Sturmian bounds for Be₂He₂H₃¹⁴⁺ as a piece of the square lattice

Nuclei 1–7, of charges 2, 1, 2, 4, 4, 1, 1, are fixed in the xy plane at (0,0), (0,1), (0,2), (1,0), (1,2), (2,0) and (2,2), in units of 0.6. An electron in ℝ³, at distances r₁, …, r₇ from them, has H = −½Δ − 2/r₁ − 1/r₂ − 2/r₃ − 4/r₄ − 4/r₅ − 1/r₆ − 1/r₇ in atomic units. We enclose its ground energy E.

Bounds are rounded outwards (lower ones down, upper ones up), and the ratios Mv/v up for E's lower bound and down for its upper one. Gaps and percentages of −E come from the printed bounds.

The point group C₂v makes the sites within {1,3}, {4,5} and {6,7} equivalent. The table gives the distances Rᵢⱼ, the potential of the other charges Zⱼ, and ⟨H⟩ (rounded up) in each nucleus's own 1s orbital. Distances, overlaps and matrices are shown rounded, but used unrounded.
site | to 1 | to 2 | to 3 | to 4 | to 5 | to 6 | to 7 | Σ Zⱼ/Rᵢⱼ | 1s energy
1 | 0 | 0.6 | 1.2 | 0.6 | 1.34 | 1.2 | 1.70 | 14.4 | −14.6
2 | 0.6 | 0 | 0.6 | 0.849 | 0.849 | 1.34 | 1.34 | 17.6 | −11.4
4 | 0.6 | 0.849 | 1.34 | 0 | 1.2 | 0.6 | 1.34 | 11.7 | −19.6
6 | 1.2 | 1.34 | 1.70 | 0.6 | 1.34 | 0 | 1.2 | 14.1 | −10.1
Site 4 gives E ≤ −19.6, and merging all 15 units of charge gives E ≥ −112.5.

In the inner product of −½Δ + k²/2, k/rᵢ = Σₙ Pᵢₙ/n, where Pᵢₙ projects on the n² Sturmians of shell n about site i (hydrogen orbitals, all with exponent k). So H ≥ −k²/2 exactly when K = Σ ZᵢPᵢₙ/n is at most k (Birman–Schwinger). Past shell N, replacing 1/n by 1/(N+1) raises K and gives a lower bound on E, while replacing it by 0 gives an upper bound. As Σₙ Pᵢₙ = 1, either leaves a finite matrix.

For N = 1, K ≤ 7.5 + ½Σ ZᵢPᵢ₁, and that sum's nonzero eigenvalues are those of Mᵢⱼ = S(Rᵢⱼ)Zⱼ, with the overlap S(R) = (1+kR)e^(−kR). For a positive v, the top one lies between the least and greatest (Mv)ᵢ/vᵢ (Collatz–Wielandt). At k = 9.6, S(0.6) = 0.021, S(0.849) = 0.0027 and the rest are under 0.0005. Here are M, with its columns summed over equivalent sites, and a v:
M | 1,3 | 2 | 4,5 | 6,7 | v | Mv/v
1 | 2.000 | 0.021 | 0.085 | <0.001 | 1 | 2.108
2 | 0.085 | 1 | 0.021 | <0.001 | 1 | 1.107
4 | 0.043 | 0.003 | 4.000 | 0.021 | 1 | 4.068
6 | <0.001 | <0.001 | 0.085 | 1.000 | 1 | 1.086
So K ≤ 7.5 + 4.068/2 ≤ 9.6, and E ≥ −46.08.
For the upper bound, K ≥ Σ ZᵢPᵢ₁. At k = 4.4, S(0.6) = 0.260, S(0.849) = 0.113, S(1.2) = 0.032, S(1.34) = 0.019 and S(1.70) = 0.0048. Here are M, with its columns summed over equivalent sites, and a v:
M | 1,3 | 2 | 4,5 | 6,7 | v | Mv/v
1 | 2.064 | 0.260 | 1.114 | 0.037 | 1 | 5.703
2 | 1.039 | 1 | 0.905 | 0.038 | 1 | 4.792
4 | 0.557 | 0.113 | 4.128 | 0.279 | 3 | 4.444
6 | 0.074 | 0.019 | 1.114 | 1.032 | 1 | 4.467
So K reaches 4.444 ≥ 4.4, and E ≤ −9.68.

More shells, with k tuned, give these bounds in interval arithmetic. Only functions invariant under C₂v are needed, as the ground state is positive.
N | functions | tail 15/(N+1) | lower | upper | gap/(−E) | time
1 | 4 | 15/2 | −45.2 | −10.1 | 172% | 20 ms
2 | 15 | 5 | −29.8 | −13.1 | 82% | 20 ms
3 | 37 | 15/4 | −24.3 | −16.1 | 40% | 30 ms
4 | 73 | 3 | −22.1 | −18.2 | 19% | 40 ms
6 | 202 | 15/7 | −20.9 | −19.8 | 5.4% | 50 ms
8 | 430 | 5/3 | −20.64 | −20.19 | 2.2% | 0.1 s
12 | 1295 | 15/13 | −20.52 | −20.36 | 0.78% | 1.7 s
14 | 1988 | 1 | −20.499 | −20.400 | 0.49% | 4.1 s
From N = 8 to 14 the gap falls like N^−2.7. The upper bound passes site 4's −19.6 by N = 6. An uncertified Ritz calculation in 391 Gaussians gives −20.460.

A cut only misprices the weight beyond it. Here, uncertified, are the N = 14 trial state's weights ⟨Pᵢₙ⟩ in percent, the Gaussians' ⟨1/rᵢ⟩ = −∂E/∂Zᵢ, and the same derivative of the N = 2 lower bound.
site | n=1 | 2 | 3 | 4 | 5 | n>5 | ⟨1/rᵢ⟩ | at N=2
1 | 5.6 | 16.7 | 23.8 | 15.2 | 12.3 | 26.4 | 1.34 | 2.55
2 | 5.3 | 18.4 | 30.2 | 23.6 | 10.0 | 12.5 | 1.44 | 2.50
4 | 35.7 | 13.9 | 8.8 | 11.2 | 13.2 | 17.2 | 2.29 | 4.94
6 | 1.6 | 10.2 | 23.1 | 20.7 | 14.1 | 30.3 | 1.12 | 2.53
So ⟨−½Δ⟩ ≈ −20.46 + 4×1.34 + 1.44 + 8×2.29 + 2×1.12 ≈ 6.9. Cutting only some sites from 8 shells to 2 drops the lower bound from −20.64 to −23.50 for {4,5} (14% of −E), −22.55 for {1,3} (9.4%), −21.60 for {6,7} (4.7%) and −20.96 for {2} (1.6%).

Multiplying every length by t, at N = 8, with the nuclear repulsion U ≥ 98.66/t:
t | E | gap/(−E) | E + U at least
0.25 | [−51.001, −50.934] | 0.13% | 343
0.5 | [−32.95, −32.82] | 0.40% | 164
0.75 | [−24.98, −24.73] | 1.0% | 106
1 | [−20.64, −20.19] | 2.2% | 78.0
1.25 | [−18.09, −17.29] | 4.6% | 60.8
1.5 | [−16.6, −15.2] | 9.2% | 49.1
2 | [−15.0, −12.5] | 20% | 34.3
E rises with t (Lieb–Simon), so each row's lower bound holds out to the next, starting from −112.5 at t = 0. That keeps E + U above Be³⁺'s −8 for all t ≤ 2.